Raising a lower bound with many small moment matrices: the valence electrons of SH at 1.17 Å

SH, with its nuclei 1.17 Å apart along z. We keep 7 electrons in 5 localized ROHF/cc-pVTZ orbitals of the doublet, and freeze the other 10. Filled in the mean field: 1 = σ(S–H), 2 = s(S), 3 = px(S). Half filled: 4 = py(S). Empty: 5 = σ*(S–H).

Let a_p and b_p remove an up and a down electron from orbital p, and E_pq = a_p†a_q + b_p†b_q. Then H = Σ h_pq E_pq + ½ Σ (pq|rs) (E_pq E_rs − δ_qr E_ps) is defined by these rounded integrals, with h_pq = h_qp and (pq|rs) = (qp|rs) = (rs|pq). Any others are set to zero. That can drop small repulsion integrals, apart from their mean field, which we add to h. With that and the rounding, this H is only a model of the active space. Energies are in millihartree.
h11 = −3465, h22 = −3272, h33 = −2892, h44 = −2922, h55 = −2432, h12 = −248, h15 = −234, h25 = −120
(11|11) = 704, (11|22) = 370, (11|33) = 419, (11|44) = 423, (11|55) = 578, (22|22) = 564, (22|33) = 456, (22|44) = 462, (22|55) = 392, (33|33) = 463, (33|44) = 418, (33|55) = 395, (44|44) = 479, (44|55) = 399, (55|55) = 541
(12|12) = 12, (13|13) = 33, (14|14) = 33, (15|15) = 125, (23|23) = 85, (24|24) = 87, (25|25) = 47, (34|34) = 25, (35|35) = 22, (45|45) = 23
(11|12) = 21, (11|15) = −50, (11|25) = 78, (22|15) = 77, (22|25) = −38, (33|12) = 22, (33|15) = 60, (33|25) = 18, (44|12) = 22, (44|15) = 62, (44|25) = 19, (55|12) = 7, (55|15) = −57, (55|25) = 48
(12|15) = 21, (12|25) = 17, (13|23) = 28, (13|35) = 22, (14|24) = 28, (14|45) = 23, (15|25) = −16, (23|35) = 21, (24|45) = 22

E₀ is the lowest energy of this finite-basis H for 7 electrons with total spin 1/2. ⟨H⟩ is linear in the moments γ_pq = ⟨E_pq⟩ and Γ(pq|rs) = ⟨E_pq E_rs⟩ − δ_qr γ_ps, the spin-free one- and two-electron reduced density matrices (RDMs). As H is real, we can take the state to be real, with γ_pq = γ_qp and Γ(pq|rs) = Γ(rs|pq) = Γ(qp|sr). Minimizing ⟨H⟩ over all values of the moments that meet a chosen set of necessary conditions is a semidefinite program, and gives a lower bound (the variational 2-RDM method, or bootstrap).

Our operators are the excitations E_pq, the triplet excitations M_pq = √6 b_p†a_q, the singlet pairs S_pq = b_q a_p + b_p a_q, the triplet pairs T_pq = √6 a_q a_p, the hole pairs S† and T†, and c_p = √2 a_p and c†. The square roots only clear fractions. Averaging a state over all directions of its spin leaves γ and Γ unchanged, so we always do so, for trial states too. Then γ and Γ determine the averages of our operators' products, through ⟨a_p†a_q⟩ = γ_pq/2, ⟨a_p†b_r†b_s a_q⟩ = [2Γ(pq|rs) + Γ(ps|rq)]/6 and ⟨a_p†a_r†a_s a_q⟩ = [Γ(pq|rs) − Γ(ps|rq)]/6, and the same with a and b exchanged.

The N-representability conditions that we impose are:
- Sum rules, two for the number of electrons and one for the total spin: Σ γ_pp = 7, Σ_r Γ(pq|rr) = 6γ_pq and Σ Γ(pq|qp) = −12.
- The square O†O has ⟨O†O⟩ ≥ 0 for every real combination O of the operators in a chosen basis, so that their moment matrix ⟨A†B⟩ is positive semidefinite. It has a block for each type of operator, and the constant 1 counts as type E. Complete blocks give the P (S, T), Q (S†, T†) and G (E, M) conditions.

For a cubic operator O, the three-body terms cancel in the anticommutator {O†, O} = O†O + OO†, which we take as its square. So ⟨{O†, O}⟩ ≥ 0 is one more condition on the same moments (Erdahl). Cubic operators in the basis get blocks of their own, with entries ⟨{A†, B}⟩. The blocks Ec and Ma hold the products E_pq c_r (spin 1/2) and M_pq a_r (spin 3/2), and if complete they give the T2 condition. Sc and Ta hold S_pq c_r (spin 1/2) and T_pq a_r (spin 3/2), and give T1. Not all are independent, as S_pq c_r + S_qr c_p + S_rp c_q = 0.

This H is small enough to diagonalize, so we do that first. To make a trial state, we take the main kets of the exact lowest state, and optimize and round their amplitudes. This trial state, which we don't normalize, gives an upper bound. In its kets, pq creates the singlet pair a_p†b_q† + a_q†b_p†, pp creates a_p†b_p†, and a lone p creates a_p†.
ψ = 500|11 22 33 4⟩ − 36|22 33 55 4⟩ − 13|11 33 55 4⟩ + 13|22 33 45 1⟩ − 10|12 33 55 4⟩ − 9|11 24 33 5⟩ − 7|11 22 55 4⟩ + 5|15 22 33 4⟩ − 3|11 25 33 4⟩
Its energy is U ≈ −13280.715, and its correlation energy, counted from its first ket, is 12.7. The orbitals hold 1.99, 2.00, 2.00, 1.00 and 0.02 electrons, each rounded separately. By the gap we mean U minus the lower bound, and by a gain or loss a rise or fall of the lower bound. We also use E₀ to judge our progress and decide when to stop.

We start with every linear and quadratic operator in the basis. The bound is then −13282.060.

Small matrices are cheaper than large ones, so instead of enlarging that basis we now choose small sets of operators of one type, and require each set's own moment matrix to be positive semidefinite. Sets may overlap. A step can start a new set, extend one, or merge two, and its cost is the number of new entries below the diagonal. At each step we look for moves that would rule out the current minimizer, and shortlist them by cheap estimates that use ψ. We try each candidate by solving again, and keep the one that gains most for its cost. Those that we show or work through are picked afterwards: the best of each sort of move, and a random sample of the others. Choices are made before rounding, and ties or very near ties are broken arbitrarily. Gains, losses and computed bounds follow from the rounded gaps, so a very small gain or loss shows as zero. Moments, matrix entries, weights and other diagnostics are each rounded from unrounded values, so they can disagree in the last digits, or show as zero when small. Numbers are computed in floating point unless they are called proved. Proved bounds are rounded outwards, and the windows between them come from the printed numbers, as do percentages. By the minimizer we mean the optimal moments, taken near their analytic centre if they aren't unique.

Steps 1 to 8, showing only what we keep:
step | gap | choice | cost | gain
1 | 1.345 | start {M44a5, M51a5} | 1 | 0.239
2 | 1.106 | add M52a5 to {M44a5, M51a5} | 2 | 0.294
3 | 0.812 | start {E41c1, E45c1} | 1 | 0.014
4 | 0.798 | add M21a5 to {M44a5, M51a5, M52a5} | 3 | 0.032
5 | 0.766 | start {S11c2, S22c1, S33c1, S55c1} | 6 | 0.049
6 | 0.717 | start {S11c5, S22c5, S25c1, S33c5} | 6 | 0.028
7 | 0.689 | add S55c2 to {S11c2, S22c1, S33c1, S55c1} | 4 | 0.036
8 | 0.653 | add S12c5 to {S11c5, S22c5, S25c1, S33c5} | 4 | 0.025

The dual solution is a certificate: it writes ⟨H⟩ as the bound plus nonnegative terms, such as weighted squares. A term's slack is its value in ψ, so the slacks add up to the gap and show where the bound, or ψ, falls short. In a tight certificate, an operator's square can therefore have a large weight only if the operator nearly annihilates ψ. A certificate's split into squares isn't unique, so squares that we quote in different places can come from different splits.

Step 9. The gap is 0.628. We try 18 candidates, and show 7.
Slack in each block or other part of the certificate, leaving out any that rounds to zero: E 0.01, M 0.07, S 0.02, S† 0.06, T† 0.04, Ec 0.01, Ma 0.32, Sc 0.10.
The minimizer has Γ(45|54) = −0.0092 (−0.0060 in ψ; coefficient 23 in ⟨H⟩, counting every term with this moment). For A = E45c1, B = E41c1 and C = E45c5,
⟨{A†, A}⟩ = 2γ44 − Γ(11|44) + Γ(11|55) + 2Γ(45|54) = 0.0029
⟨{A†, B}⟩ = Γ(11|15) + Γ(14|45) = −0.053, ⟨{B†, B}⟩ = γ44 + Γ(11|11) − Γ(11|44) = 1.00
⟨{A†, C}⟩ = −Γ(14|45) − Γ(15|44) + Γ(15|55) = 0.054, ⟨{B†, C}⟩ = Γ(15|15) = −0.14, ⟨{C†, C}⟩ = γ44 − Γ(44|55) + Γ(55|55) = 1.00
So O = A + 0.05B − 0.05C has ⟨{O†, O}⟩ = −0.0021, against 0.0040 in ψ.
candidate | a violated O | ⟨{O†, O}⟩ | in ψ | cost | gain
merge {S11c2, S22c1, S33c1, S55c1, S55c2} and {S11c5, S12c5, S22c5, S25c1, S33c5} | (no short one found with round coefficients and a sizeable violation) | – | – | 25 | 0.018
add E45c5 to {E41c1, E45c1} | E45c1 + 0.05 E41c1 − 0.05 E45c5 | −0.0021 | 0.0040 | 2 | 0.006
add S33c2 to {S11c2, S22c1, S33c1, S55c1, S55c2} | S55c2 + 0.07 S11c2 + 0.02 S22c1 + 0.02 S33c2 | −0.0010 | 0.00039 | 5 | 0.052
start {E42c1, E45c1, E45c5} | E45c1 − 0.05 E45c5 + 0.03 E42c1 | −0.0022 | 0.0041 | 3 | 0.006
start {S11c2, S22c1, S33c2, S55c2} | S55c2 + 0.07 S11c2 + 0.02 S22c1 + 0.02 S33c2 | −0.0010 | 0.00039 | 6 | 0.026
start {S11c4, S24c1, S45c1, S55c4} | S45c1 + 0.03 S24c1 − 0.02 S11c4 + 0.02 S55c4 | −0.0042 | 0.0026 | 6 | 0.012
start {S24c1, S45c1, S55c4} | S45c1 + 0.03 S24c1 + 0.03 S55c4 | −0.0021 | 0.0042 | 3 | 0.005
We add S33c2 to {S11c2, S22c1, S33c1, S55c1, S55c2}.

Step 10. The gap is 0.576. We try 18 candidates, and show 7.
Terms with most slack, taking at most one from each block: the square of M51a5 + 0.65 M52a5 − 0.17 M21a5 − 0.05 M44a5 with weight 62 has 0.26; the square of S25c1 − 0.67 S11c5 + 0.59 S12c5 + 0.22 S22c5 + … with weight 62 has 0.08; the square of M15 + 0.59 M25 + 0.13 M55 − 0.07 M21 + … with weight 175 has 0.06.
The minimizer has Γ(45|54) = −0.0090 (−0.0060 in ψ; coefficient 23 in ⟨H⟩). For A = E45c1, B = E41c1 and C = E42c1,
⟨{A†, A}⟩ = 2γ44 − Γ(11|44) + Γ(11|55) + 2Γ(45|54) = 0.0027
⟨{A†, B}⟩ = Γ(11|15) + Γ(14|45) = −0.052, ⟨{B†, B}⟩ = γ44 + Γ(11|11) − Γ(11|44) = 1.00
⟨{A†, C}⟩ = Γ(11|25) + 2Γ(24|45) = −0.062, ⟨{B†, C}⟩ = Γ(11|12) + Γ(14|42) = 0.00, ⟨{C†, C}⟩ = 2γ44 + Γ(11|22) − Γ(11|44) + 2Γ(24|42) = 1.99
So O = A + 0.05B + 0.03C has ⟨{O†, O}⟩ = −0.0019, against 0.0042 in ψ.
candidate | a violated O | ⟨{O†, O}⟩ | in ψ | cost | gain
merge {S11c5, S12c5, S22c5, S25c1, S33c5} and {S11c2, S22c1, S33c1, S33c2, S55c1, S55c2} | (no short one found with round coefficients and a sizeable violation) | – | – | 30 | 0.022
add E41c2 to {E41c1, E45c1} | E45c1 + 0.05 E41c1 − 0.02 E41c2 | −0.00045 | 0.0051 | 2 | 0.001
add E42c1 to {E41c1, E45c1} | E45c1 + 0.05 E41c1 + 0.03 E42c1 | −0.0019 | 0.0042 | 2 | 0.004
add S11c5 to {S11c2, S22c1, S33c1, S33c2, S55c1, S55c2} | (no short one found with round coefficients and a sizeable violation) | – | – | 6 | 0.004
add S15c2 to {S11c2, S22c1, S33c1, S33c2, S55c1, S55c2} | S55c2 − 0.4 S15c2 + 0.07 S11c2 + 0.02 S22c1 + 0.02 S33c2 | −0.00032 | 0.00069 | 6 | 0.015
start {E14c5, E54c5, E55c4} | E54c5 + 0.4 E55c4 + 0.04 E14c5 | −0.0026 | 0.0035 | 3 | 0.006
start {E51c4, E54c5, E55c4} | E54c5 + 0.5 E55c4 + 0.02 E51c4 | −0.00093 | 0.0046 | 3 | 0.002
We add S15c2 to {S11c2, S22c1, S33c1, S33c2, S55c1, S55c2}.

Step 11. The gap is 0.561. We try 18 candidates, and show 8.
The off-diagonal moments that lower the minimizer's energy most, relative to ψ, are Γ(11|25) = 0.0083 (0.0115 in ψ; coefficient 156 in ⟨H⟩), Γ(35|35) = −0.043 (−0.028 in ψ; coefficient 22 in ⟨H⟩), Γ(14|45) = −0.045 (−0.038 in ψ; coefficient 46 in ⟨H⟩) and Γ(24|45) = −0.035 (−0.030 in ψ; coefficient 44 in ⟨H⟩).
candidate | a violated O | ⟨{O†, O}⟩ | in ψ | cost | gain
add E45c5 to {E41c1, E45c1} | E45c1 + 0.04 E41c1 − 0.04 E45c5 | −0.0019 | 0.0038 | 2 | 0.004
add S12c5 to {S11c2, S15c2, S22c1, S33c1, S33c2, S55c1, S55c2} | (no short one found with round coefficients and a sizeable violation) | – | – | 7 | 0.002
add S22c5 to {S11c2, S15c2, S22c1, S33c1, S33c2, S55c1, S55c2} | (no short one found with round coefficients and a sizeable violation) | – | – | 7 | 0.002
add S25c1 to {S11c2, S15c2, S22c1, S33c1, S33c2, S55c1, S55c2} | (no short one found with round coefficients and a sizeable violation) | – | – | 7 | 0.002
start {E14c5, E54c5, E55c4} | E54c5 + 0.4 E55c4 + 0.04 E14c5 | −0.0027 | 0.0035 | 3 | 0.006
start {E42c1, E45c1, E45c5} | E45c1 − 0.05 E45c5 + 0.03 E42c1 | −0.0020 | 0.0041 | 3 | 0.004
start {S11c4, S24c1, S45c1, S55c4} | S45c1 + 0.03 S24c1 − 0.02 S11c4 + 0.02 S55c4 | −0.0035 | 0.0026 | 6 | 0.008
start {S11c4, S45c1, S55c4} | S45c1 − 0.02 S11c4 + 0.02 S55c4 | −0.0015 | 0.0038 | 3 | 0.003
We add E45c5 to {E41c1, E45c1}.

Step 12. The gap is 0.557. We try 17 candidates, and show 5.
The minimizer has Γ(45|54) = −0.0080 (−0.0060 in ψ; coefficient 23 in ⟨H⟩) and Γ(55|55) = 0.0145 (0.0136 in ψ). For A = E54c5, B = E55c4, C = E14c5 and D = E24c5,
⟨{A†, A}⟩ = 2γ55 + Γ(44|55) + 2Γ(45|54) − Γ(55|55) = 0.0169
⟨{A†, B}⟩ = −γ55 − Γ(55|55) = −0.0299, ⟨{B†, B}⟩ = 2γ55 + 2Γ(55|55) = 0.0598
⟨{A†, C}⟩ = 2γ15 + 2Γ(14|45) − Γ(15|55) = −0.101, ⟨{B†, C}⟩ = −γ15 − Γ(14|45) − Γ(15|55) = 0.049, ⟨{C†, C}⟩ = 2γ11 − Γ(11|55) + 2Γ(14|41) + Γ(44|55) = 1.99
⟨{A†, D}⟩ = 2γ25 + 2Γ(24|45) − Γ(25|55) = −0.061, ⟨{B†, D}⟩ = −γ25 − Γ(24|45) − Γ(25|55) = 0.031, ⟨{C†, D}⟩ = 2γ12 − Γ(12|55) + 2Γ(14|42) = 0.00, ⟨{D†, D}⟩ = 2γ22 − Γ(22|55) + 2Γ(24|42) + Γ(44|55) = 1.99
So O = A + 0.4B + 0.04C + 0.02D has ⟨{O†, O}⟩ = −0.0019, against 0.0028 in ψ.
candidate | a violated O | ⟨{O†, O}⟩ | in ψ | cost | gain
add E42c1 to {E41c1, E45c1, E45c5} | E45c1 − 0.05 E45c5 + 0.04 E41c1 + 0.03 E42c1 | −0.0020 | 0.0027 | 3 | 0.005
add S44c1 to {S11c2, S15c2, S22c1, S33c1, S33c2, S55c1, S55c2} | S55c1 + 0.2 S44c1 + 0.027 S22c1 + 0.02 S11c2 + 0.02 S33c1 | −0.00019 | 0.00031 | 7 | 0.006
add S44c2 to {S11c2, S15c2, S22c1, S33c1, S33c2, S55c1, S55c2} | S55c2 − 0.3 S15c2 + 0.15 S44c2 + 0.07 S11c2 + 0.022 S33c2 + 0.02 S22c1 | −0.00018 | 0.00078 | 7 | 0.006
start {E14c5, E24c5, E54c5, E55c4} | E54c5 + 0.4 E55c4 + 0.04 E14c5 + 0.02 E24c5 | −0.0019 | 0.0028 | 6 | 0.005
start {E41c1, E42c1, E45c1, E45c2} | E45c1 − 0.4 E45c2 + 0.05 E41c1 + 0.04 E42c1 | −0.0024 | 0.0027 | 6 | 0.005
We add E42c1 to {E41c1, E45c1, E45c5}.

Step 13. The gap is 0.552. We try 18 candidates, and show 4.
The minimizer has Γ(55|55) = 0.0145 (0.0136 in ψ) and Γ(44|55) = 0.0166 (0.0151 in ψ). For A = M54a5, B = M14a5, C = M24a5 and D = M52a4,
⟨{A†, A}⟩ = 3γ55 − Γ(44|55) − 2Γ(45|54) − 3Γ(55|55) = −0.0001
⟨{A†, B}⟩ = 3γ15 − Γ(14|45) − 2Γ(15|44) − 3Γ(15|55) = 0.036, ⟨{B†, B}⟩ = 3γ11 − 2Γ(11|44) − 2Γ(11|55) − Γ(14|41) − Γ(15|51) + Γ(44|55) − Γ(45|54) = 2.99
⟨{A†, C}⟩ = 3γ25 − Γ(24|45) − 2Γ(25|44) − 3Γ(25|55) = 0.041, ⟨{B†, C}⟩ = 3γ12 − 2Γ(12|44) − 2Γ(12|55) − Γ(14|42) − Γ(15|52) = −0.01, ⟨{C†, C}⟩ = 3γ22 − 2Γ(22|44) − 2Γ(22|55) − Γ(24|42) − Γ(25|52) + Γ(44|55) − Γ(45|54) = 2.98
⟨{A†, D}⟩ = Γ(24|45) − Γ(25|44) + 3Γ(25|55) = −0.040, ⟨{B†, D}⟩ = 3Γ(15|25) = 0.12, ⟨{C†, D}⟩ = 3Γ(25|25) = −0.16, ⟨{D†, D}⟩ = 3γ55 + Γ(22|44) − 2Γ(22|55) − Γ(24|42) − Γ(25|52) − 2Γ(44|55) − Γ(45|54) = 2.98
So O = A − 0.01B − 0.01C + 0.01D has ⟨{O†, O}⟩ = −0.0015, against 0.00029 in ψ.
candidate | a violated O | ⟨{O†, O}⟩ | in ψ | cost | gain
add E41c5 to {E41c1, E42c1, E45c1, E45c5} | E41c5 − 0.7 E45c1 − 0.07 E41c1 + 0.07 E45c5 − 0.04 E42c1 | −0.0032 | 0.0062 | 4 | 0.006
start {M14a5, M24a5, M52a4, M54a5} | M54a5 − 0.01 M14a5 − 0.01 M24a5 + 0.01 M52a4 | −0.0015 | 0.00029 | 6 | 0.028
start {M14a5, M54a5} | M54a5 − 0.01 M14a5 | −0.00050 | 0.0011 | 1 | 0.002
start {M24a5, M54a5} | M54a5 − 0.01 M24a5 | −0.00058 | 0.0010 | 1 | 0.004
We start {M14a5, M24a5, M52a4, M54a5}.

Step 14. The gap is 0.524. We try 17 candidates, and show 7.
candidate | a violated O | ⟨{O†, O}⟩ | in ψ | cost | gain
add E42c5 to {E41c1, E42c1, E45c1, E45c5} | E45c1 + 0.2 E42c5 + 0.04 E41c1 − 0.04 E45c5 + 0.03 E42c1 | −0.00040 | 0.0024 | 4 | 0.020
add E45c2 to {E41c1, E42c1, E45c1, E45c5} | E45c1 − 0.3 E45c2 + 0.04 E41c1 + 0.04 E42c1 − 0.03 E45c5 | −0.0013 | 0.0016 | 4 | 0.074
add M51a4 to {M14a5, M24a5, M52a4, M54a5} | M54a5 − 0.01 M14a5 − 0.01 M24a5 + 0.01 M51a4 + 0.01 M52a4 | −0.00033 | 0.000024 | 4 | 0.017
add S25c1 to {S11c2, S15c2, S22c1, S33c1, S33c2, S55c1, S55c2} | (no short one found with round coefficients and a sizeable violation) | – | – | 7 | 0.003
add S44c1 to {S11c2, S15c2, S22c1, S33c1, S33c2, S55c1, S55c2} | S55c1 + 0.2 S44c1 + 0.03 S22c1 + 0.02 S11c2 + 0.02 S33c1 | −0.00028 | 0.00043 | 7 | 0.007
start {E14c5, E51c4, E54c5, E55c4} | E54c5 + 0.5 E55c4 + 0.04 E14c5 + 0.02 E51c4 | −0.0012 | 0.0027 | 6 | 0.049
start {E14c5, E54c5, E55c4} | E54c5 + 0.5 E55c4 + 0.04 E14c5 | −0.00047 | 0.0033 | 3 | 0.015
We add E45c2 to {E41c1, E42c1, E45c1, E45c5}.

Step 15. The gap is 0.450. We try 20 candidates, and show 6.
Slack by part: E 0.005, M 0.045, S 0.014, S† 0.061, T† 0.056, Ec 0.102, Ma 0.110, Sc 0.057.
The minimizer has Γ(55|55) = 0.0147 (0.0136 in ψ) and Γ(44|55) = 0.0164 (0.0151 in ψ). For A = M54a5, B = M51a4, C = M52a4 and D = M14a5,
⟨{A†, A}⟩ = 3γ55 − Γ(44|55) − 2Γ(45|54) − 3Γ(55|55) = 0.001267
⟨{A†, B}⟩ = Γ(14|45) − Γ(15|44) + 3Γ(15|55) = −0.0403, ⟨{B†, B}⟩ = 3γ55 + Γ(11|44) − 2Γ(11|55) − Γ(14|41) − Γ(15|51) − 2Γ(44|55) − Γ(45|54) = 3.00
⟨{A†, C}⟩ = Γ(24|45) − Γ(25|44) + 3Γ(25|55) = −0.0332, ⟨{B†, C}⟩ = Γ(12|44) − 2Γ(12|55) − Γ(14|42) − Γ(15|52) = −0.01, ⟨{C†, C}⟩ = 3γ55 + Γ(22|44) − 2Γ(22|55) − Γ(24|42) − Γ(25|52) − 2Γ(44|55) − Γ(45|54) = 2.98
⟨{A†, D}⟩ = 3γ15 − Γ(14|45) − 2Γ(15|44) − 3Γ(15|55) = 0.0403, ⟨{B†, D}⟩ = 3Γ(15|15) = −0.43, ⟨{C†, D}⟩ = 3Γ(15|25) = 0.12, ⟨{D†, D}⟩ = 3γ11 − 2Γ(11|44) − 2Γ(11|55) − Γ(14|41) − Γ(15|51) + Γ(44|55) − Γ(45|54) = 2.99
So O = A + 0.012B + 0.012C − 0.01D has ⟨{O†, O}⟩ = −0.000071, against 0.00045 in ψ.
candidate | a violated O | ⟨{O†, O}⟩ | in ψ | cost | gain
add E41c5 to {E41c1, E42c1, E45c1, E45c2, E45c5} | E41c5 − 0.8 E45c1 + 0.4 E45c2 − 0.1 E41c1 + 0.06 E45c5 − 0.04 E42c1 | −0.0036 | 0.0052 | 5 | 0.009
add M51a4 to {M14a5, M24a5, M52a4, M54a5} | M54a5 − 0.01 M14a5 − 0.01 M24a5 + 0.01 M51a4 + 0.01 M52a4 | −0.00040 | 0.000024 | 4 | 0.028
add S12c5 to {S11c2, S15c2, S22c1, S33c1, S33c2, S55c1, S55c2} | (no short one found with round coefficients and a sizeable violation) | – | – | 7 | 0.005
add S25c1 to {S11c2, S15c2, S22c1, S33c1, S33c2, S55c1, S55c2} | (no short one found with round coefficients and a sizeable violation) | – | – | 7 | 0.005
start {M12a4, M21a4, M22a4, M24a5} | M22a4 + 0.5 M12a4 + 0.5 M21a4 + 0.02 M24a5 | −0.00093 | 0.00076 | 6 | 0.005
start {S11c4, S14c5, S24c5} | S14c5 − 0.4 S24c5 + 0.02 S11c4 | −0.0036 | 0.0022 | 3 | 0.005
We add M51a4 to {M14a5, M24a5, M52a4, M54a5}.

Step 16. The gap is 0.422. We try 20 candidates, and show 7.
For A = E14c1, B = E11c4, C = E14c2 and D = E24c1,
⟨{A†, A}⟩ = 2γ11 − Γ(11|11) + Γ(11|44) + 2Γ(14|41) = 1.98730
⟨{A†, B}⟩ = −γ11 − Γ(11|11) = −3.97237, ⟨{B†, B}⟩ = 2γ11 + 2Γ(11|11) = 7.9447
⟨{A†, C}⟩ = −Γ(11|12) + Γ(12|44) = 0.0035, ⟨{B†, C}⟩ = −Γ(11|12) + Γ(14|42) = −0.0010, ⟨{C†, C}⟩ = 2γ11 − Γ(11|22) + 2Γ(14|41) + Γ(22|44) = 0.0132
⟨{A†, D}⟩ = 2γ12 − Γ(11|12) + 2Γ(14|42) = 0.0054, ⟨{B†, D}⟩ = −γ12 − Γ(11|12) − Γ(14|42) = −0.0034, ⟨{C†, D}⟩ = −Γ(12|12) = −0.0041, ⟨{D†, D}⟩ = 2γ22 − Γ(11|22) + Γ(11|44) + 2Γ(24|42) = 0.0144
So O = A + 0.5B − 0.3C − 0.3D has ⟨{O†, O}⟩ = −0.0012, against 0.0032 in ψ.
candidate | a violated O | ⟨{O†, O}⟩ | in ψ | cost | gain
add E41c2 to {E41c1, E42c1, E45c1, E45c2, E45c5} | E45c1 − 0.34 E45c2 + 0.04 E41c1 − 0.03 E45c5 + 0.026 E42c1 − 0.015 E41c2 | −0.00022 | 0.0012 | 5 | 0.016
add M22a5 to {M21a5, M44a5, M51a5, M52a5} | M51a5 + 0.6 M52a5 − 0.3 M21a5 + 0.12 M22a5 − 0.04 M44a5 | −0.000046 | 0.0039 | 4 | 0.001
add S25c1 to {S11c2, S15c2, S22c1, S33c1, S33c2, S55c1, S55c2} | (no short one found with round coefficients and a sizeable violation) | – | – | 7 | 0.005
add S44c2 to {S11c2, S15c2, S22c1, S33c1, S33c2, S55c1, S55c2} | (no short one found with round coefficients and a sizeable violation) | – | – | 7 | 0.007
start {E11c4, E14c1, E14c2, E24c1} | E14c1 + 0.5 E11c4 − 0.3 E14c2 − 0.3 E24c1 | −0.0012 | 0.0032 | 6 | 0.001
start {S11c4, S14c5, S24c5} | S14c5 − 0.4 S24c5 + 0.02 S11c4 | −0.0039 | 0.0022 | 3 | 0.006
start {S14c5, S24c5} | S14c5 − 0.5 S24c5 | −0.0024 | 0.0038 | 1 | 0.002
We add E41c2 to {E41c1, E42c1, E45c1, E45c2, E45c5}.

Step 17. The gap is 0.406. We try 18 candidates, and show 6.
Terms with most slack: the square of M51a5 + 0.62 M52a5 − 0.22 M21a5 − 0.04 M44a5 with weight 23 has 0.09; the square of E45c1 − 0.32 E45c2 + 0.04 E41c1 − 0.03 E45c5 + … with weight 69 has 0.08; the square of T24† + 0.38 T14† + … with weight 33 has 0.038.
The minimizer has Γ(12|44) = 0.0042 (0.0032 in ψ; coefficient 44 in ⟨H⟩). For A = S14c5 and B = S24c5,
⟨{A†, A}⟩ = 4 − 2γ11 − 2γ44 − 2γ55 + 2Γ(11|44) + Γ(11|55) + 2Γ(14|41) + Γ(44|55) = 0.0010
⟨{A†, B}⟩ = −2γ12 + 2Γ(12|44) + Γ(12|55) + 2Γ(14|42) = 0.0072, ⟨{B†, B}⟩ = 4 − 2γ22 − 2γ44 − 2γ55 + 2Γ(22|44) + Γ(22|55) + 2Γ(24|42) + Γ(44|55) = 0.014
So O = A − 0.4B has ⟨{O†, O}⟩ = −0.0025, against 0.0036 in ψ.
candidate | a violated O | ⟨{O†, O}⟩ | in ψ | cost | gain
add E41c5 to {E41c1, E41c2, E42c1, E45c1, E45c2, E45c5} | E41c5 − 0.8 E45c1 + 0.4 E45c2 − 0.07 E41c1 + 0.06 E45c5 − 0.04 E42c1 | −0.0042 | 0.0040 | 6 | 0.007
add M51a2 to {M21a5, M44a5, M51a5, M52a5} | M51a5 + 0.6 M52a5 − 0.4 M21a5 − 0.04 M44a5 + 0.007 M51a2 | −0.00011 | 0.0042 | 4 | 0.001
add M41a5 to {M14a5, M24a5, M51a4, M52a4, M54a5} | M54a5 + 0.1 M41a5 − 0.01 M14a5 − 0.01 M24a5 + 0.01 M51a4 + 0.01 M52a4 | −0.000074 | 0.000066 | 5 | 0.002
add S44c1 to {S11c2, S15c2, S22c1, S33c1, S33c2, S55c1, S55c2} | (no short one found with round coefficients and a sizeable violation) | – | – | 7 | 0.007
start {S14c5, S24c5} | S14c5 − 0.4 S24c5 | −0.0025 | 0.0036 | 1 | 0.002
start {S14c5, S55c4} | S14c5 − 0.02 S55c4 | −0.00062 | 0.0042 | 1 | 0.000
We start {S14c5, S24c5}.

Step 18. The gap is 0.404. We try 19 candidates, and show 4.
The minimizer has Γ(45|54) = −0.0088 (−0.0060 in ψ; coefficient 23 in ⟨H⟩). For A = S45c1, B = S45c2, C = S24c1 and D = S11c4,
⟨{A†, A}⟩ = 4 − 2γ11 − 2γ44 − 2γ55 + Γ(11|44) + Γ(11|55) + 2Γ(44|55) + 2Γ(45|54) = 0.0042
⟨{A†, B}⟩ = −2γ12 + Γ(12|44) + Γ(12|55) = 0.0048, ⟨{B†, B}⟩ = 4 − 2γ22 − 2γ44 − 2γ55 + Γ(22|44) + Γ(22|55) + 2Γ(44|55) + 2Γ(45|54) = 0.0156
⟨{A†, C}⟩ = −2γ25 + Γ(11|25) + 2Γ(24|45) + 2Γ(25|44) = −0.050, ⟨{B†, C}⟩ = γ15 + Γ(12|25) − Γ(14|45) − Γ(15|44) = 0.046, ⟨{C†, C}⟩ = 4 − 2γ11 − 2γ22 − 2γ44 + Γ(11|22) + Γ(11|44) + 2Γ(22|44) + 2Γ(24|42) = 1.99
⟨{A†, D}⟩ = 2γ15 − 2Γ(11|15) − 2Γ(14|45) − 2Γ(15|44) = 0.093, ⟨{B†, D}⟩ = −2Γ(12|15) = −0.001, ⟨{C†, D}⟩ = 2γ12 − 2Γ(11|12) − 2Γ(12|44) − 2Γ(14|42) = 0.00, ⟨{D†, D}⟩ = 8 − 8γ11 − 4γ44 + 4Γ(11|11) + 4Γ(11|44) = 3.99
So O = A − 0.4B + 0.03C − 0.02D has ⟨{O†, O}⟩ = −0.0016, against 0.0026 in ψ.
candidate | a violated O | ⟨{O†, O}⟩ | in ψ | cost | gain
add E42c2 to {E41c1, E41c2, E42c1, E45c1, E45c2, E45c5} | (no short one found with round coefficients and a sizeable violation) | – | – | 6 | 0.007
add S44c1 to {S11c2, S15c2, S22c1, S33c1, S33c2, S55c1, S55c2} | (no short one found with round coefficients and a sizeable violation) | – | – | 7 | 0.011
add S44c2 to {S11c2, S15c2, S22c1, S33c1, S33c2, S55c1, S55c2} | (no short one found with round coefficients and a sizeable violation) | – | – | 7 | 0.010
start {S11c4, S24c1, S45c1, S45c2} | S45c1 − 0.4 S45c2 + 0.03 S24c1 − 0.02 S11c4 | −0.0016 | 0.0026 | 6 | 0.037
We start {S11c4, S24c1, S45c1, S45c2}.

Step 19. The gap is 0.367. We try 19 candidates, and show 6.
For A = M21a2 and B = M52a5,
⟨{A†, A}⟩ = 3γ22 − Γ(11|22) − 2Γ(12|21) − 3Γ(22|22) = −0.00008
⟨{A†, B}⟩ = Γ(12|55) + 2Γ(15|52) = −0.00067, ⟨{B†, B}⟩ = 3γ55 − Γ(22|55) − 2Γ(25|52) − 3Γ(55|55) = 0.0031
So O = A + 0.2B has ⟨{O†, O}⟩ = −0.00022, against 0.0014 in ψ.
candidate | a violated O | ⟨{O†, O}⟩ | in ψ | cost | gain
merge {S14c5, S24c5} and {S11c4, S24c1, S45c1, S45c2} | S14c5 − 0.6 S45c1 − 0.4 S24c5 + 0.2 S45c2 + 0.03 S11c4 − 0.03 S24c1 | −0.0036 | 0.0043 | 8 | 0.003
add S11c4 to {S14c5, S24c5} | S14c5 − 0.4 S24c5 + 0.02 S11c4 | −0.0016 | 0.0022 | 2 | 0.001
add S55c4 to {S11c4, S24c1, S45c1, S45c2} | S45c1 − 0.3 S45c2 + 0.03 S24c1 − 0.02 S11c4 + 0.02 S55c4 | −0.0012 | 0.0015 | 4 | 0.048
start {M11a2, M21a2} | M21a2 − 0.3 M11a2 | −0.00027 | 0.00055 | 1 | 0.001
start {M12a4, M21a4, M22a4} | M22a4 + 0.5 M12a4 + 0.5 M21a4 | −0.0014 | 0.0013 | 3 | 0.010
start {M21a2, M52a5} | M21a2 + 0.2 M52a5 | −0.00022 | 0.0014 | 1 | 0.001
We add S55c4 to {S11c4, S24c1, S45c1, S45c2}.

Step 20. The gap is 0.319. We try 21 candidates, and show 9.
Slack by part: E 0.003, M 0.054, S 0.021, S† 0.042, T† 0.022, Ec 0.070, Sc 0.107.
The minimizer has Γ(12|22) = 0.0025 (0.0022 in ψ; coefficient 0 in ⟨H⟩). For A = M12a5, B = M22a5, C = M51a2 and D = M42a4,
⟨{A†, A}⟩ = 3γ11 − 2Γ(11|22) − 2Γ(11|55) − Γ(12|21) − Γ(15|51) + Γ(22|55) − Γ(25|52) = 0.03406
⟨{A†, B}⟩ = 3γ12 − 3Γ(12|22) − 2Γ(12|55) − Γ(15|52) = −0.00805, ⟨{B†, B}⟩ = 3γ22 − 3Γ(22|22) − Γ(22|55) − 2Γ(25|52) = 0.0037
⟨{A†, C}⟩ = 3Γ(15|15) = −0.4356, ⟨{B†, C}⟩ = 3Γ(15|25) = 0.1146, ⟨{C†, C}⟩ = 3γ55 + Γ(11|22) − 2Γ(11|55) − Γ(12|21) − Γ(15|51) − 2Γ(22|55) − Γ(25|52) = 5.95
⟨{A†, D}⟩ = −2Γ(14|45) − Γ(15|44) = 0.082, ⟨{B†, D}⟩ = −2Γ(24|45) − Γ(25|44) = 0.053, ⟨{C†, D}⟩ = 2Γ(14|45) + Γ(15|44) = −0.08, ⟨{D†, D}⟩ = 3γ44 − Γ(22|44) − 2Γ(24|42) − 3Γ(44|44) = 2.98
So O = A + 0.9B + 0.06C − 0.04D has ⟨{O†, O}⟩ = −0.0011, against 0.0021 in ψ.
candidate | a violated O | ⟨{O†, O}⟩ | in ψ | cost | gain
merge {S14c5, S24c5} and {S11c4, S24c1, S45c1, S45c2, S55c4} | S14c5 − 0.9 S45c1 + 0.5 S45c2 − 0.04 S24c1 + 0.03 S11c4 − 0.03 S55c4 | −0.0034 | 0.0045 | 10 | 0.003
add E41c5 to {E41c1, E41c2, E42c1, E45c1, E45c2, E45c5} | E41c5 − 0.7 E45c1 + 0.4 E45c2 − 0.06 E41c1 + 0.05 E45c5 − 0.04 E42c1 | −0.0031 | 0.0036 | 6 | 0.002
add M21a2 to {M21a5, M44a5, M51a5, M52a5} | M21a2 + 0.2 M52a5 | −0.00026 | 0.0014 | 4 | 0.002
add S12c4 to {S11c4, S24c1, S45c1, S45c2, S55c4} | S45c1 − 0.4 S45c2 + 0.04 S24c1 − 0.02 S11c4 + 0.02 S12c4 + 0.015 S55c4 | −0.00024 | 0.0013 | 5 | 0.013
add S14c2 to {S11c4, S24c1, S45c1, S45c2, S55c4} | S45c1 − 0.4 S45c2 + 0.03 S24c1 − 0.02 S11c4 − 0.015 S14c2 + 0.015 S55c4 | −0.00026 | 0.0013 | 5 | 0.013
start {M12a4, M21a4, M22a4} | M22a4 + 0.4 M12a4 + 0.4 M21a4 | −0.0015 | 0.0010 | 3 | 0.015
start {M12a5, M22a5, M42a4, M51a2} | M12a5 + 0.9 M22a5 + 0.06 M51a2 − 0.04 M42a4 | −0.0011 | 0.0021 | 6 | 0.012
start {M21a2, M32a3} | M21a2 + 0.1 M32a3 | −0.00015 | 0.0015 | 1 | 0.000
start {S11c4, S14c5, S24c5, S55c4} | S14c5 − 0.4 S24c5 + 0.02 S11c4 − 0.01 S55c4 | −0.0018 | 0.0018 | 6 | 0.000
We start {M12a4, M21a4, M22a4}.

Step 21. The gap is 0.304. We try 20 candidates, and show 8.
Terms with most slack: the square of S45c1 − 0.32 S45c2 + 0.03 S24c1 + … with weight 53 has 0.08; the square of E45c1 − 0.34 E45c2 + 0.04 E41c1 − 0.03 E45c5 + … with weight 58 has 0.07.
candidate | a violated O | ⟨{O†, O}⟩ | in ψ | cost | gain
merge {M14a5, M24a5, M51a4, M52a4, M54a5} and {M12a4, M21a4, M22a4} | M22a4 + 0.5 M12a4 + 0.5 M21a4 + 0.01 M24a5 − 0.01 M52a4 | −0.0012 | 0.00019 | 15 | 0.021
add E41c5 to {E41c1, E41c2, E42c1, E45c1, E45c2, E45c5} | E41c5 − 0.7 E45c1 + 0.3 E45c2 − 0.06 E41c1 + 0.05 E45c5 − 0.04 E42c1 | −0.0029 | 0.0038 | 6 | 0.002
add E42c2 to {E41c1, E41c2, E42c1, E45c1, E45c2, E45c5} | (no short one found with round coefficients and a sizeable violation) | – | – | 6 | 0.007
add M11a4 to {M12a4, M21a4, M22a4} | M22a4 + 0.4 M12a4 + 0.4 M21a4 + 0.2 M11a4 | −0.00032 | 0.0011 | 3 | 0.004
add M52a4 to {M12a4, M21a4, M22a4} | M22a4 + 0.5 M12a4 + 0.44 M21a4 − 0.02 M52a4 | −0.00063 | 0.00069 | 3 | 0.010
add M54a5 to {M12a4, M21a4, M22a4} | M22a4 + 0.6 M54a5 + 0.5 M12a4 + 0.5 M21a4 | −0.00087 | 0.00038 | 3 | 0.014
add S15c4 to {S11c4, S24c1, S45c1, S45c2, S55c4} | S45c1 + 0.5 S15c4 − 0.3 S45c2 + 0.03 S24c1 − 0.02 S11c4 + 0.02 S55c4 | −0.00080 | 0.0014 | 5 | 0.003
start {S11c4, S14c5, S24c5, S55c4} | S14c5 − 0.4 S24c5 + 0.02 S11c4 − 0.01 S55c4 | −0.0018 | 0.0018 | 6 | 0.001
We add M54a5 to {M12a4, M21a4, M22a4}.

Step 22. The gap is 0.290. We try 22 candidates, and show 8.
candidate | a violated O | ⟨{O†, O}⟩ | in ψ | cost | gain
merge {M14a5, M24a5, M51a4, M52a4, M54a5} and {M12a4, M21a4, M22a4, M54a5} | M22a4 + 0.5 M21a4 + 0.46 M12a4 + 0.014 M24a5 − 0.01 M52a4 | −0.00030 | 0.00013 | 12 | 0.007
merge {S14c5, S24c5} and {S11c4, S24c1, S45c1, S45c2, S55c4} | S45c1 − 0.9 S14c5 − 0.5 S45c2 + 0.05 S24c1 − 0.04 S11c4 + 0.03 S55c4 | −0.0022 | 0.0043 | 10 | 0.002
add M24a5 to {M12a4, M21a4, M22a4, M54a5} | M22a4 + 0.6 M54a5 + 0.5 M12a4 + 0.5 M21a4 + 0.01 M24a5 | −0.00011 | 0.00026 | 4 | 0.002
add M52a4 to {M12a4, M21a4, M22a4, M54a5} | M22a4 + 0.5 M54a5 + 0.46 M12a4 + 0.44 M21a4 − 0.01 M52a4 | −0.00014 | 0.00019 | 4 | 0.002
add S25c1 to {S11c2, S15c2, S22c1, S33c1, S33c2, S55c1, S55c2} | (no short one found with round coefficients and a sizeable violation) | – | – | 7 | 0.004
add S12c4 to {S11c4, S24c1, S45c1, S45c2, S55c4} | S45c1 − 0.4 S45c2 + 0.04 S24c1 − 0.02 S11c4 + 0.02 S12c4 + 0.015 S55c4 | −0.00025 | 0.0013 | 5 | 0.015
add S15c4 to {S11c4, S24c1, S45c1, S45c2, S55c4} | S45c1 + 0.4 S15c4 − 0.3 S45c2 + 0.03 S24c1 − 0.02 S11c4 + 0.015 S55c4 | −0.00059 | 0.0012 | 5 | 0.001
start {M13a5, M23a5, M51a3, M52a3} | M13a5 − 0.6 M23a5 + 0.09 M51a3 − 0.04 M52a3 | −0.0016 | 0.0011 | 6 | 0.000
We add S12c4 to {S11c4, S24c1, S45c1, S45c2, S55c4}.

Steps 23 to 30, showing only what we keep:
step | gap | choice | cost | gain
23 | 0.275 | add M11a4 to {M12a4, M21a4, M22a4, M54a5} | 4 | 0.008
24 | 0.267 | add E42c2 to {E41c1, E41c2, E42c1, E45c1, E45c2, E45c5} | 6 | 0.006
25 | 0.261 | add S22c4 to {S11c4, S12c4, S24c1, S45c1, S45c2, S55c4} | 6 | 0.005
26 | 0.256 | add S44c1 to {S11c2, S15c2, S22c1, S33c1, S33c2, S55c1, S55c2} | 7 | 0.005
27 | 0.251 | add S12c5 to {S11c2, S15c2, S22c1, S33c1, S33c2, S44c1, S55c1, S55c2} | 8 | 0.005
28 | 0.246 | merge {M14a5, M24a5, M51a4, M52a4, M54a5} and {M11a4, M12a4, M21a4, M22a4, M54a5} | 16 | 0.003
29 | 0.243 | merge {S14c5, S24c5} and {S11c4, S12c4, S22c4, S24c1, S45c1, S45c2, S55c4} | 14 | 0.001
30 | 0.242 | add M33a4 to {M11a4, M12a4, M14a5, M21a4, M22a4, M24a5, M51a4, M52a4, M54a5} | 9 | 0.002

We stop here, because our limited search finds no candidate that gains much for its cost, though a wider one might. We end with 6 sets and 154 entries, for which the bound is −13280.955 and the gap is 0.240:
set | loss if removed
E41c1, E41c2, E42c1, E42c2, E45c1, E45c2, E45c5 | 0.103
M21a5, M44a5, M51a5, M52a5 | 0.000
M11a4, M12a4, M14a5, M21a4, M22a4, M24a5, M33a4, M51a4, M52a4, M54a5 | 0.282
S11c5, S12c5, S22c5, S25c1, S33c5 | 0.000
S11c2, S12c5, S15c2, S22c1, S33c1, S33c2, S44c1, S55c1, S55c2 | 0.068
S11c4, S12c4, S14c5, S22c4, S24c1, S24c5, S45c1, S45c2, S55c4 | 0.136
Merging all the sets of each type would take 343 entries and leave a gap of 0.237.

Completing every cubic block would leave a gap of 0.037.

The sum-of-squares certificate for the conditions that we chose, rounded to rational numbers and verified in exact arithmetic, proves E₀ ≥ −13280.956. These are some of its main squares:
weight | operator | slack
161 | E15 − 0.08 E11 − 0.08 E55 + 0.26 + … | 0.003
116 | M15 + 0.73 M25 − 0.3 M21 + 0.17 M22 + … | 0.022
121 | M54a5 − 0.27 M22a4 − 0.13 M21a4 − 0.12 M12a4 + … | 0.001
62 | S55c1 + 0.83 S55c2 − 0.35 S15c2 − 0.15 S12c5 + … | 0.040
58 | E45c1 − 0.39 E45c2 + 0.04 E41c1 − 0.03 E45c5 + … | 0.064
49 | S45c1 − 0.38 S45c2 − 0.08 S14c5 + 0.04 S24c1 + … | 0.059
The sum E11 + E55 counts the electrons in σ(S–H) and σ*(S–H) together, and that number fluctuates much less than its parts: its variance is 0.0047 in ψ, against 0.022 for E11 alone.
Since E45c1 takes an electron from the nearly empty σ*(S–H), and its adjoint puts an electron into the nearly full σ(S–H), both nearly annihilate ψ, and its square averages to only 0.0072 there.
Since S45c1 takes an electron from the nearly empty σ*(S–H), and its adjoint puts an electron into the nearly full σ(S–H), both nearly annihilate ψ, and its square averages to only 0.0072 there.

With the trial state, we have proved −13280.956 ≤ E₀ ≤ −13280.715, a window of 0.241, or 1.9% of ψ's correlation energy. Our earlier diagonalization gave E₀ ≈ −13280.724, so the lower bound is off by 0.232 and the upper by 0.009.